Can H₉⁸⁺ as a centred hexagonal bipyramid hold together at any size?

Nucleus 1 (charge 1) is at (0,0,0); nuclei 2–7 (charge 1) are at height z = 0, a from the z axis, at azimuths 0°, 60°, …, 300°; nucleus 8 (charge 1) is at (0,0,0.6a); nucleus 9 (charge 1) is at (0,0,−0.6a). They are held fixed. An electron in ℝ³, at distances r₁, …, r₉ from them, has H = −½Δ − 1/r₁ − … − 1/r₉ in atomic units. Does its ground energy E(a), plus the nuclear repulsion, ever fall below hydrogen's −0.5? If the charges are multiplied by t, below which t* does some size fall under the scaled atom's −0.5t²?

Bounds are rounded outwards (lower ones down, upper ones up), with coefficients of −1/a² rounded up and sizes after "up to" rounded down. The gap comes from the printed bounds.

The point group D₆h makes the sites within {2–7} and {8,9} equivalent. The repulsion is u/a with u = 2/0.6 + 12/1 + 12/1.17 + 1/1.2 + 6/1.73 + 3/2, which with exact distances is between 31.4 and 31.5. So H₉⁸⁺ can be bound only where B = a(−0.5 − E) exceeds u.

Large a. For any vector field F, ‖∇ψ + Fψ‖² ≥ 0 shows that E is above the least value of W = potential + ½div F − ½F². Take F radial, of size Z(1 − r²/(0.3a)²), within 0.3a of each nucleus Z, and zero elsewhere. There the other charges Z′, at distances xa, attract by at most Φ/a + Gr/a², with Φ = Σ Z′/x and G = Σ Z′/(x(x − 0.3)). So W ≥ −Z²/2 − Φ/a − Gr/a² + (Z²r²/2 − 2Zr)/(0.3a)². Minimizing over r leaves −Z²/2 − Φ/a − (2 + 0.09G/Z)²/(0.18a²). Outside, W is harmonic, and it jumps up on leaving a sphere, so it is no lower. With exact distances and Φ and G rounded up, E is above the least of these:
site 1: Φ = 2/0.6 + 6/1 ≈ 9.34 and G = 2/(0.6×0.3) + 6/(1×0.7) ≈ 19.69, giving −0.5 − 9.34/a − 79.1/a²;
site 2: Φ = 3/1 + 2/1.17 + 2/1.73 + 1/2 ≈ 6.37 and G = 3/(1×0.7) + 2/(1.17×0.866) + 2/(1.73×1.43) + 1/(2×1.7) ≈ 7.37, giving −0.5 − 6.37/a − 39.5/a²;
site 8: Φ = 1/0.6 + 6/1.17 + 1/1.2 ≈ 7.65 and G = 1/(0.6×0.3) + 6/(1.17×0.866) + 1/(1.2×0.9) ≈ 12.43, giving −0.5 − 7.65/a − 54.1/a².

Small a. E rises with a (Lieb–Simon) from the united atom's −40.5, so B ≤ u up to a = 31.4/40 ≥ 0.78. Birman–Schwinger floors carry that on. They keep 2 shells of Sturmians a site, and overstate the attraction by giving all later shells the next one's strength, 1/3:
E(0.78) ≥ −10.8 covers a ≤ 31.4/10.3, so up to 3.
E(3) ≥ −6.77 covers a ≤ 31.4/6.27, so up to 5.
From 5 on, the large-a formula gives B ≤ 25.2 ≤ 31.4. So no size of this H₉⁸⁺ is bound. With 1 shell the steps only get to 2.5. It takes 2 steps with 2 shells (20 ms) and 2 steps with 3 shells (30 ms).

Charges times t, at size a/t, have t² times the energy and t³ times the repulsion, so t* = sup B/u. (Below it the cluster beats one atom and bare nuclei, though it may still break up in other ways.) The floors below use 18 shells. Between rows E rises, and a²E lies above its chord, being a minimum of functions linear in a. That gives a ceiling on B throughout the stretch from the row before. The last column, from Gaussians, is uncertified.
a | E ≥ | B ≤ | B ≤, throughout | B ≈
0.75 | −10.65 | 7.62 | 7.99 | 7.61
1.5 | −6.271 | 8.66 | 8.66 | 8.66
2.25 | −4.527 | 9.07 | 9.07 | 9.06
3 | −3.583 | 9.25 | 9.25 | 9.24
3.75 | −2.991 | 9.35 | 9.35 | 9.33
4.5 | −2.586 | 9.39 | 9.39 | 9.37
6 | −2.068 | 9.41 | 9.46 | 9.38
7.5 | −1.757 | 9.43 | 9.47 | 9.36
9 | −1.553 | 9.48 | 9.50 | 9.35
12 | −1.308 | 9.70 | 9.73 | 9.34
15 | −1.175 | 10.13 | 10.13 | 9.33
18 | −1.100 | 10.80 | 10.80 | 9.33
22.5 | −1.045 | 12.27 | 12.27 | 9.33
30 | −0.8993 (large-a formula) | 11.98 | 12.40 | 9.33
Beyond 30, the large-a formula gives B ≤ 11.98. At a = 4.5 a Sturmian trial function has E ≤ −2.579, so B reaches 9.35. The ceiling 12.4 comes from 22.5 ≤ a ≤ 30, where B is really about 9.33, so most of the slack there is in the floors. So 9.35/31.5 ≤ t* ≤ 12.4/31.4, or t* is in [0.296, 0.395], a gap of 33% of the lower end.